A sum of squares for two coupled anharmonic coordinates

(a) A particle in two dimensions has H = −∇² + V with V = x⁴/2 + 9x²y² + y⁴ − 4x²y (ħ²/2m = 1). E₀ is its lowest energy. Enclose E₀ between a sum of squares and a Gaussian.
(b) As in (a), with V = x⁴ + 9x²y² + y⁴ − 4x²y.
(c) As in (a), with V = 4x⁴ + 9x²y² + y⁴ − 4x²y.

Bounds are rounded outwards (lower ones down, upper ones up). Gaps and percentages come from the rounded numbers as printed.

(a) For any real vector field W, H = ΣAᵢ†Aᵢ + U with Aᵢ = ∂ᵢ + Wᵢ and U = V + div W − |W|². So E₀ ≥ min U.

W = (x, y) has div W = 2 and |W|² = x² + y², so
  U = x⁴/2 + 9x²y² + y⁴ − 4x²y − x² − y² + 2
    = (1/2)(x² + y² − 3/2)² + y⁴/2 + 8(xy − x/4)² + y²/2 + 7/8
and E₀ ≥ 7/8 > 0.87.

W = (3x/4, 5y/4) has div W = 2 and |W|² = 9x²/16 + 25y²/16, so
  U = x⁴/2 + 9x²y² + y⁴ − 4x²y − 9x²/16 − 25y²/16 + 2
    = (1/2)(x² + y² − 17/16)² + (1/2)(y² − 1/2)² + 8(xy − x/4)² + 671/512
and E₀ ≥ 671/512 > 1.31.

Upper bound. Let ψ² be Gaussian with variances (α, β) and mean (0, y₀), so that its kinetic energy is 1/(4α) + 1/(4β). Here ⟨V⟩ = 3α²/2 + 9y₀²α + 9αβ + y₀⁴ + 6y₀²β + 3β² − 4y₀α. With α = 1/4, β = 1/4 and y₀ = 1/8, E₀ ≤ (1 + 1) + (3/32 + 153/256 + 865/4096 − 1/8) = 11377/4096 < 2.78.

So 1.31 ≤ E₀ ≤ 2.78, a gap of 54% of the zero-point energy (2.74). Numerically (uncertified) E₀ ≈ 2.645. On the same scale the lower bounds 0.87 and 1.31 miss it by 65% and 49%, and the upper by 4.9%.

(b) W = (x, y) has div W = 2 and |W|² = x² + y², so
  U = x⁴ + 9x²y² + y⁴ − 4x²y − x² − y² + 2
    = (x² + 3y²/4 − y/4 − 3/4)² + (7/16)(y² + 3y/7 − 3/7)² + (15/2)(xy − 7x/30)² + 11x²/120 + (5/14)(y − 3/10)² + 53/40
and E₀ ≥ 53/40 > 1.32.

W = (x, 4y/3) has div W = 7/3 and |W|² = x² + 16y²/9, so
  U = x⁴ + 9x²y² + y⁴ − 4x²y − x² − 16y²/9 + 7/3
    = (x² + 5y²/6 − 5/6)² + (11/36)(y² − 7/11)² + (22/3)(xy − 3x/11)² + 4x²/33 + 50/33
and E₀ ≥ 50/33 > 1.51.

W = (x, 5y/4 − x²/4) has div W = 9/4 and |W|² = x⁴/16 − 5x²y/8 + x² + 25y²/16, so
  U = 15x⁴/16 + 9x²y² + y⁴ − 27x²y/8 − x² − 25y²/16 + 9/4
    = (15/16)(x² + 4y²/5 − 4/5)² + (2/5)(y² − 29/64)² + (15/2)(xy − 9x/40)² + 77x²/640 + 3211/2048
and E₀ ≥ 3211/2048 > 1.56.

Upper bound. Here ⟨V⟩ = 3α² + 9y₀²α + 9αβ + y₀⁴ + 6y₀²β + 3β² − 4y₀α. With α = 1/4, β = 1/4 and y₀ = 1/4, E₀ ≤ (1 + 1) + (3/16 + 45/64 + 73/256 − 1/4) = 749/256 < 2.93.

So 1.56 ≤ E₀ ≤ 2.93, a gap of 48% of the zero-point energy (2.83). Numerically (uncertified) E₀ ≈ 2.781. On the same scale the lower bounds 1.32, 1.51 and 1.56 miss it by 52%, 45% and 43%, and the upper by 5.3%.

(c) W = (4x/3, 4y/3) has div W = 8/3 and |W|² = 16x²/9 + 16y²/9, so
  U = 4x⁴ + 9x²y² + y⁴ − 4x²y − 16x²/9 − 16y²/9 + 8/3
    = 4(x² + 3y²/8 − 25/72)² + (7/16)(y² − 53/63)² + 6(xy − x/3)² + x²/3 + 1063/567
and E₀ ≥ 1063/567 > 1.87.

W = (5x/3, 4y/3) has div W = 3 and |W|² = 25x²/9 + 16y²/9, so
  U = 4x⁴ + 9x²y² + y⁴ − 4x²y − 25x²/9 − 16y²/9 + 3
    = 4(x² + 11y²/24 − 17/36)² + (23/144)(y² − 10/69)² + (16/3)(xy − 3x/8)² + x²/4 + 1307/621
and E₀ ≥ 1307/621 > 2.10.

W = (2x, 3y/2 − x²/2) has div W = 7/2 and |W|² = x⁴/4 − 3x²y/2 + 4x² + 9y²/4, so
  U = 15x⁴/4 + 9x²y² + y⁴ − 5x²y/2 − 4x² − 9y²/4 + 7/2
    = (15/4)(x² + 22y²/45 − 26/45)² + (14/135)(y² − 71/112)² + (16/3)(xy − 15x/64)² + 31x²/768 + 1977/896
and E₀ ≥ 1977/896 > 2.20.

Upper bound. Here ⟨V⟩ = 12α² + 9y₀²α + 9αβ + y₀⁴ + 6y₀²β + 3β² − 4y₀α. With α = 1/5, β = 3/10 and y₀ = 1/10, E₀ ≤ (5/4 + 5/6) + (12/25 + 279/500 + 2881/10000 − 2/25) = 99883/30000 < 3.33.

So 2.20 ≤ E₀ ≤ 3.33, a gap of 35% of the zero-point energy (3.26). Numerically (uncertified) E₀ ≈ 3.245. On the same scale the lower bounds 1.87, 2.10 and 2.20 miss it by 42%, 35% and 32%, and the upper by 2.6%.